Lowest level of a quantum-well structure with 500 meV barriers

In this cross-section the outer rectangles reach to infinity. The inner columns are 8, 4 and 5 nm wide, and the inner rows, from the top, 3 and 8 nm high.

  1    2   [3]   4    5
 [6]  [7]  [8]  [9] [10]
 11  [12] [13] [14]  15
 16   17  [18] [19]  20

Brackets mark the well material, with V = 0 and effective mass m = 0.04. Elsewhere V = 500 meV and m = 0.08. Bound the lowest level E of −∇·c∇ + V in the plane, where c = (38.1/m) meV·nm², and its binding energy below the continuum of the quantum wells. Then bound the probabilities of some well-occupied rectangles.

Bounds, including those on the binding energy and probabilities, are rounded outwards (lower ones down, upper ones up). Gaps, binding energies and the probabilities' ranges come from the printed bounds.

In meV and nm, c = 952.5 in the well and 476.3 outside. Motion along any one column or row costs at least that line's one-dimensional lowest level ε.

line | well widths | ε ≥
column 1, 6, 11, 16 | 3 nm | 207
column 2, 7, 12, 17 | 11 nm | 42.6
column 3, 8, 13, 18 | unbounded | 0
column 4, 9, 14, 19 | unbounded | 0
column 5, 10, 15, 20 | 3 nm | 207
row 1, 2, 3, 4, 5 | 4 nm | 156
row 6, 7, 8, 9, 10 | unbounded | 0
row 11, 12, 13, 14, 15 | 17 nm | 21.5
row 16, 17, 18, 19, 20 | 9 nm | 57

The outermost lines put the continuum's edge between 57.037 and 57.038. With ε as the potential along the other axis, and the smaller c throughout, the adiabatic bound is E ≥ 23.2 by columns and 34.7 by rows. Hard walls around a 17×11 nm rectangle give E ≤ 952.5×410π²/34969 ≤ 110.3, too high to show binding.

Hersch's method gives each shared border its own number p, and adds p∫ψ² over that border to the energy on one side and −p∫ψ² on the other, which changes nothing in total. Each rectangle then separates into intervals with these Robin coefficients at their ends (c∂ψ/∂n + pψ = 0), and E is at least the lowest rectangle's level. The table gives each interval's two coefficients and its ground state, with rounded constants and coordinates measured within the rectangle, and adds up the exact levels, each rounded down.

rectangle | x ends: ground state | y ends: ground state | level ≥
1 | (open, −10): exp(0.0210x) | (−460, open): exp(−0.966y) | 500 − 0.3 − 444.4 = 55.3
2 | (10, −215): cosh(0.452x + 0.046) | (−410, open): exp(−0.861y) | 500 − 97.4 − 353.0 = 49.6
3 | (215, 275): cos(0.330x − 0.60) | (−230, open): exp(−0.241y) | 103.6 − 55.6 = 48.0
4 | (−275, 25): cosh(0.580(5−x) + 0.091) | (−370, open): exp(−0.777y) | 500 − 160.4 − 287.5 = 52.1
5 | (−25, open): exp(−0.0525x) | (−460, open): exp(−0.966y) | 500 − 1.4 − 444.4 = 54.2
6 | (open, −295): exp(0.310x) | (90, 460): cos(0.382y − 0.24) | −91.4 + 138.7 = 47.3
7 | (295, −50): sin(0.0963x + 0.30) | (−110, 410): sin(0.204(3−y) + 0.44) | 8.8 + 39.7 = 48.5
8 | (50, 90): cos(0.186x − 0.27) | (−105, 230): sin(0.123(3−y) + 0.47) | 33.0 + 14.4 = 47.4
9 | (−90, 285): sin(0.0970(5−x) + 0.31) | (−100, 370): sin(0.204(3−y) + 0.48) | 8.9 + 39.6 = 48.5
10 | (−285, open): exp(−0.299x) | (75, 460): cos(0.373y − 0.21) | −85.3 + 132.8 = 47.5
11 | (open, −455): exp(0.955x) | (460, −90): sinh(0.173y + 0.18) | 500 − 434.7 − 14.3 = 51.0
12 | (455, −50): sin(0.113x + 0.23) | (290, 110): sin(0.193y + 0.57) | 12.1 + 35.5 = 47.6
13 | (50, 55): cos(0.163x − 0.31) | (95, 105): cos(0.151y − 0.58) | 25.3 + 21.8 = 47.1
14 | (−55, 455): sin(0.180(5−x) + 0.36) | (55, 100): cos(0.134y − 0.41) | 30.8 + 17.0 = 47.8
15 | (−455, open): exp(−0.955x) | (10, −75): cosh(0.174y + 0.12) | 500 − 434.7 − 14.4 = 50.9
16 | (open, −20): exp(0.0420x) | (open, −460): exp(0.966y) | 500 − 0.9 − 444.4 = 54.7
17 | (20, −360): cosh(0.756x + 0.056) | (open, −290): exp(0.609y) | 500 − 272.2 − 176.6 = 51.2
18 | (360, −5): sin(0.244x + 0.57) | (open, −95): exp(0.0997y) | 56.7 − 9.5 = 47.2
19 | (5, 460): sin(0.230(5−x) + 0.44) | (open, −55): exp(0.0577y) | 50.3 − 3.2 = 47.1
20 | (−460, open): exp(−0.966x) | (open, −10): exp(0.0210y) | 500 − 444.4 − 0.3 = 55.3

Hence E ≥ 47.1, set by rectangles 13 and 19. Subdividing tightens this. Each row below uses the optimal p on its grid for the lower bound, and Rayleigh–Ritz with piecewise biquadratic functions for the upper one. Those end in exponential tails.

parts per inner side | per open side | numbers p | lower | upper | gap/binding | time
1 | 1 | 31 | 47.63 | 58.12 | 153% | 10 ms
2 | 2 | 142 | 49.42 | 50.75 | 19% | 40 ms
4 | 4 | 604 | 49.92 | 50.23 | 4.5% | 90 ms
8 | 8 | 2488 | 50.092 | 50.166 | 1.1% | 0.5 s
16 | 17 | 10676 | 50.141 | 50.160 | 0.28% | 5.9 s

It binds by 6.877 to 6.897 meV (the table divides by the first), where the adiabatic bound allows 22.4 and the certificate 10.0.

Add a potential ±v where the ground state has probability P. As a trial state it gives E(±v) ≤ E ± vP, so with E ≤ 50.160, Hersch's lower bounds on E(+v) and E(−v) confine P.

place | v | E(+v) ≥ | E(−v) ≥ | proved range of P | best trial state
13 | 5 | 51.260 | 48.871 | 22.0% to 25.8% | 23.9%
12 | 5 | 51.051 | 49.031 | 17.8% to 22.6% | 20.1%
14 | 5 | 50.901 | 49.236 | 14.8% to 18.5% | 16.7%
19 | 5 | 50.684 | 49.372 | 10.4% to 15.8% | 13.0%
the barrier | 5 | 50.216 | 49.967 | 1.1% to 3.9% | 2.5%